One proton and three neutrons in the 0f7/2 shell with a delta force: bounds on the lowest I = 1, T = 1 level

One proton and three neutrons occupy one j = 7/2 orbit, a finite basis of 16 states, as in the simplest model of ⁴⁴Sc on a ⁴⁰Ca core. In MeV,
H = −2 n₀ − 1.05 n₁ − 0.48 n₂ − 0.49 n₃ − 0.23 n₄ − 0.47 n₅ − 0.12 n₆ − 0.82 n₇,
where n_J counts the pairs of angular momentum J = 0, …, 7 (isospin 1 for even J, 0 for odd). The pair energies are those of an attractive contact force, scaled and rounded. Bound E, the lowest of the three levels with total spin I = 1 and isospin T = 1.

Bounds are rounded outwards (lower ones down, upper ones up), and the certificate's collected terms down. Gaps and percentages come from the printed numbers.

⟨H⟩ depends only on the mean n_J ≥ 0, so minimizing it under any conditions that every state obeys bounds E from below. There are 4·3/2 = 6 pairs, so E ≥ 6·(−2) = −12. Written as a sum over pairs, T² fixes Y = n₀ + n₂ + n₄ + n₆ at T(T + 1)/2 + 3·4·2/8 = 4. Likewise I² fixes X = 2 n₁ + 6 n₂ + 12 n₃ + 20 n₄ + 30 n₅ + 42 n₆ + 56 n₇ at I(I + 1) + 4·2·j(j + 1) = 2 + 126 = 128. These sum rules give −8.93, at n₀ = 76/21, n₆ = 8/21 and n₇ = 2.

The square of the rank-k multipole operator (k = 2, …, 7) can't be negative. Recoupled into pairs, it is G_k = 4 + 2 Σ R_k(J) n_J ≥ 0, with R_k(J) = −8(−1)^J{7/2 7/2 J; 7/2 7/2 k} (a 6j symbol). The isovector one (k ≥ 1) is G′_k = 12 + 2 (Σ_(J even) − 3 Σ_(J odd)) R_k(J) n_J ≥ 0. The SO(5) quasi-spin Casimir gives n₀ = [(4 − v)(18 − v)/4 + t(t + 1) − 2]/8 at seniority v and reduced isospin t. State counting allows (v, t) = (2, 0) and (4, 1), with n₀ = 3/4 and 0, so n₀ ≤ 3/4.

Of these 14 inequalities the minimum violates five. Each step imposes the violated one that raises the bound most. Only the closest runners-up are named, and bounds come from the unrounded minima.
1. Imposing n₀ ≤ 3/4 gives E ≥ −4.72, at n₀ = 3/4, n₁ ≈ 0.06481, n₂ = 13/4 and n₇ ≈ 1.935. In its place, G₇ (which was −3.2) would give −7.21, G₅ (which was −3.3) would give −7.47 and G₃ (which was −2.8) would give −7.69.
2. G′₁ = 12 − (126 n₀ − 354 n₁ + 102 n₂ − 234 n₃ + 46 n₄ − 18 n₅ − 42 n₆ + 294 n₇)/63 is −3.43 there. Imposing G′₁ ≥ 0 gives E ≥ −4.64, at n₀ = 3/4, n₁ = 17/54, n₂ = 23/8, n₆ = 3/8 and n₇ = 91/54. In its place, G₇ (which was −0.43) would give −4.67.
Now all 14 hold. For a certificate, subtract the conditions with rounded multipliers, collect terms, and give all 6 pairs the lowest coefficient:
H ≥ H − 1.46 (3/4 − n₀) − 0.0226 G′₁ − 0.699 (Y − 4) − 0.00856 (X − 128)
≥ 2.525 − 1.194 n₀ − 1.195 n₁ − 1.194 n₂ − 0.677 n₃ − 1.084 n₄ − 0.734 n₅ − 1.194 n₆ − 1.194 n₇
≥ 2.525 − 6·1.195 ≥ −4.65. The unrounded certificate, which isn't printed, proves the stronger −4.64.
Leaving out one group at a time, the linear program falls to −6.33 without seniority and to −4.67 without the G′_k, and can spare the even-rank G_k or the odd-rank G_k.

Trial states in this sector bound E from above. One of greatest G₂, with n_J ≈ 0.17, 0.58, 2.34, 0.42, 0.47, 0.01, 1.02, 0.98, gives E ≤ −3.31. The best I = 1, T = 1 vector in 41 determinants (40 ms), with n_J ≈ 0.67, 0.99, 0.79, 0.24, 1.02, 0.34, 1.52, 0.42, gives E ≤ −3.80. The best vector's excess of 0.85 MeV over −4.65 comes from the certificate's terms (multiplier times value in the unrounded state), led by 0.0226·14.3 for G′₁ (38%), 0.461·0.345 for n₅ (19%), 0.518·0.240 for n₃ (15%), 1.46·0.0812 for (3/4 − n₀) (14%) and 0.111·1.02 for n₄ (13%). The other 1% is rounding and smaller terms.

For O of the form a†a†a† (T1) or a†a†a (T2), the three-body terms of O†O + OO† ≥ 0 cancel, which leaves 37 matrix conditions on the n_J, of size ≤ 8. Step 2 violates five, above all T2 at rank 7/2 and isospin 1/2. That one implies −61 n₀ + 248 n₁ − 32 n₂ + 149 n₃ + 17 n₄ + 44 n₅ + 60 n₆ − 23 n₇ ≥ 0, where step 2 has −76, and this cut alone gives −4.58. With all 37, a minimum (uncertified) has n_J ≈ 0.75, 0.57, 2.50, 0.00, 0.00, 0.00, 0.75, 1.43.
conditions | E ≥ | gap | time
sum rules | −8.93 | 389% | <1 ms
linear program | −4.64 | 64% | 2 ms
+ T1 | −4.64 | 64% | 20 ms
+ T2 | −4.56 | 58% | 50 ms
Gaps to the upper bound are shares of the 1.32 MeV of binding below −2.48, the mean energy of all T = 1 states. So −4.56 ≤ E ≤ −3.80 MeV, with the lower bound from the T2 row, whose own certificate isn't printed.

Nearby spins have these numbers of levels, two lower bounds and upper bound.
I | levels | linear program | + T1, T2 | E ≤
1 | 3 | −4.64 | −4.56 | −3.80
2 | 3 | −4.97 | −4.89 | −4.09
3 | 5 | −4.56 | −4.49 | −3.64
4 | 4 | −4.85 | −4.77 | −4.07
5 | 5 | −4.40 | −4.34 | −3.60
6 | 4 | −4.66 | −4.58 | −4.12
7 | 4 | −4.18 | −4.11 | −3.66
8 | 2 | −2.94 | −2.89 | −2.40
The lowest T = 1 level lies at or below −4.12. Run on all 11 possible spins, listed or not, the linear program leaves I ≤ 7 for it, the least bound among the rest being −2.94 at I = 8. Adding T1 and T2 leaves I ≤ 6, the least bound among the rest being −4.11 at I = 7.